Two protons and three neutrons in the 0f7/2 shell with a Gaussian force: bounds on the lowest I = 11/2, T = 1/2 level

Two protons and three neutrons occupy one j = 7/2 orbit, a finite basis of 16 states, as in the simplest model of ⁴⁵Ti on a ⁴⁰Ca core. In MeV,
H = −2 n₀ − 1.07 n₁ − 0.53 n₂ − 0.55 n₃ − 0.28 n₄ − 0.56 n₅ − 0.16 n₆ − 1.15 n₇,
where n_J counts the pairs of angular momentum J = 0, …, 7 (isospin 1 for even J, 0 for odd). The pair energies come, scaled and rounded, from an attraction ∝ exp(−r²/μ²) that acts only in even partial waves, with μ = 0.5 in units of the oscillator length. Bound E, the lowest of the ten levels with total spin I = 11/2 and isospin T = 1/2.

Bounds are rounded outwards (lower ones down, upper ones up), and the certificate's collected terms down. Gaps and percentages come from the printed numbers.

⟨H⟩ depends only on the mean n_J ≥ 0, so minimizing it under any conditions that every state obeys bounds E from below. There are 5·4/2 = 10 pairs, so E ≥ 10·(−2) = −20. Written as a sum over pairs, T² fixes Y = n₀ + n₂ + n₄ + n₆ at T(T + 1)/2 + 3·5·3/8 = 6. Likewise I² fixes X = 2 n₁ + 6 n₂ + 12 n₃ + 20 n₄ + 30 n₅ + 42 n₆ + 56 n₇ at I(I + 1) + 5·3·j(j + 1) = 143/4 + 945/4 = 272. These sum rules give −14.4972, at n₀ = 34/7, n₆ = 8/7 and n₇ = 4.

The square of the rank-k multipole operator (k = 2, …, 7) can't be negative. Recoupled into pairs, it is G_k = 5 + 2 Σ R_k(J) n_J ≥ 0, with R_k(J) = −8(−1)^J{7/2 7/2 J; 7/2 7/2 k} (a 6j symbol). The isovector one (k ≥ 1) is G′_k = 15 + 2 (Σ_(J even) − 3 Σ_(J odd)) R_k(J) n_J ≥ 0. The SO(5) quasi-spin Casimir gives n₀ = [(5 − v)(17 − v)/4 + t(t + 1) − 3/4]/8 at seniority v and reduced isospin t. State counting allows (v, t) = (3, 3/2), (3, 1/2) and (5, 1/2), with n₀ = 5/4, 7/8 and 0, so n₀ ≤ 5/4.

Of these 14 inequalities the minimum violates six. Each step imposes the violated one that raises the bound most. Only the closest runners-up are named, and bounds come from the unrounded minima.
1. Imposing n₀ ≤ 5/4 gives E ≥ −9.4171, at n₀ = 5/4, n₂ = 101/24, n₆ = 13/24 and n₇ = 4. In its place, G₇ (which was −4.7) would give −11.6967, G′₁ (which was −13) would give −12.2468 and G₅ (which was −4.9) would give −12.3972.
2. G′₁ = 15 − (126 n₀ − 354 n₁ + 102 n₂ − 234 n₃ + 46 n₄ − 18 n₅ − 42 n₆ + 294 n₇)/63 is −12.6 there. Imposing G′₁ ≥ 0 gives E ≥ −8.8328, at n₀ = 5/4, n₁ ≈ 0.920, n₂ = 181/64, n₆ = 123/64 and n₇ ≈ 3.08. In its place, G₇ (which was −1.4) would give −9.1093.
Now all 14 hold. For a certificate, subtract the conditions with rounded multipliers, collect terms, and give all 10 pairs the lowest coefficient:
H ≥ H − 1.41 (5/4 − n₀) − 0.0463 G′₁ − 0.846 (Y − 6) − 0.00734 (X − 272)
≥ 4.615480 − 1.343400 n₀ − 1.344842 n₁ − 1.345079 n₂ − 0.810052 n₃ − 1.238994 n₄ − 0.793429 n₅ − 1.345147 n₆ − 1.344974 n₇
≥ 4.615480 − 10·1.345147 ≥ −8.8360. The unrounded certificate, which isn't printed, proves the stronger −8.8328.
Leaving out one group at a time, the linear program falls to −10.1262 without seniority and to −9.1093 without the G′_k, and can spare the even-rank G_k or the odd-rank G_k.

Trial states in this sector bound E from above. One of greatest G₂, with n_J ≈ 0.91, 0.67, 1.91, 0.50, 1.35, 0.35, 1.83, 2.48, gives E ≤ −7.5428. The best I = 11/2, T = 1/2 vector in 69 determinants (20 ms), with n_J ≈ 1.08, 0.62, 1.71, 0.52, 1.21, 0.54, 1.99, 2.33, gives E ≤ −7.6528. The best vector's excess of 1.1832 MeV over −8.8360 comes from the certificate's terms (multiplier times value in the unrounded state), led by 0.551718·0.537 for n₅ (25%), 0.535095·0.519 for n₃ (23%), 0.0463·5.21 for G′₁ (20%), 1.41·0.168 for (5/4 − n₀) (20%) and 0.106153·1.21 for n₄ (11%). The other 1% is rounding and smaller terms.

For O of the form a†a†a† (T1) or a†a†a (T2), the three-body terms of O†O + OO† ≥ 0 cancel, which leaves 37 matrix conditions on the n_J, of size ≤ 8. Step 2 violates nine, above all T2 at rank 1/2 and isospin 1/2. That one implies −92 n₀ − 77 n₁ + 12 n₂ + 136 n₃ + 137 n₄ + 5 n₅ − 62 n₆ + 58 n₇ ≥ 0, where step 2 has −92, and this cut alone gives −8.7691. With all 37, a minimum (uncertified) has n_J ≈ 1.25, 0.97, 1.95, 0.17, 0.82, 0.13, 1.98, 2.73.
conditions | E ≥ | gap | time
sum rules | −14.4972 | 300% | <1 ms
linear program | −8.8328 | 52% | 2 ms
+ T1 | −8.8328 | 52% | 30 ms
+ T2 | −8.4267 | 34% | 60 ms
Gaps to the upper bound are shares of the 2.2851 MeV of binding below −5.3677, the mean energy of all T = 1/2 states. So −8.4267 ≤ E ≤ −7.6528 MeV, with the lower bound from the T2 row, whose own certificate isn't printed.

Nearby spins have these numbers of levels, two lower bounds and upper bound.
I | levels | linear program | + T1, T2 | E ≤
3/2 | 6 | −9.0677 | −8.7212 | −7.6916
5/2 | 8 | −9.0310 | −8.6752 | −8.1297
7/2 | 10 | −9.9649 | −9.4544 | −8.7216
9/2 | 10 | −8.9136 | −8.5279 | −7.5367
11/2 | 10 | −8.8328 | −8.4267 | −7.6528
13/2 | 9 | −8.2093 | −7.8108 | −6.7797
15/2 | 8 | −8.6274 | −8.1654 | −7.0503
17/2 | 6 | −7.9745 | −7.5163 | −6.7035
The lowest T = 1/2 level lies at or below −8.7216. Run on all 14 possible spins, listed or not, the linear program leaves 3/2 ≤ I ≤ 11/2 for it, the least bound among the rest being −8.6274 at I = 15/2. Adding T1 and T2 proves that I = 7/2, the least bound among the rest being −8.7212 at I = 3/2.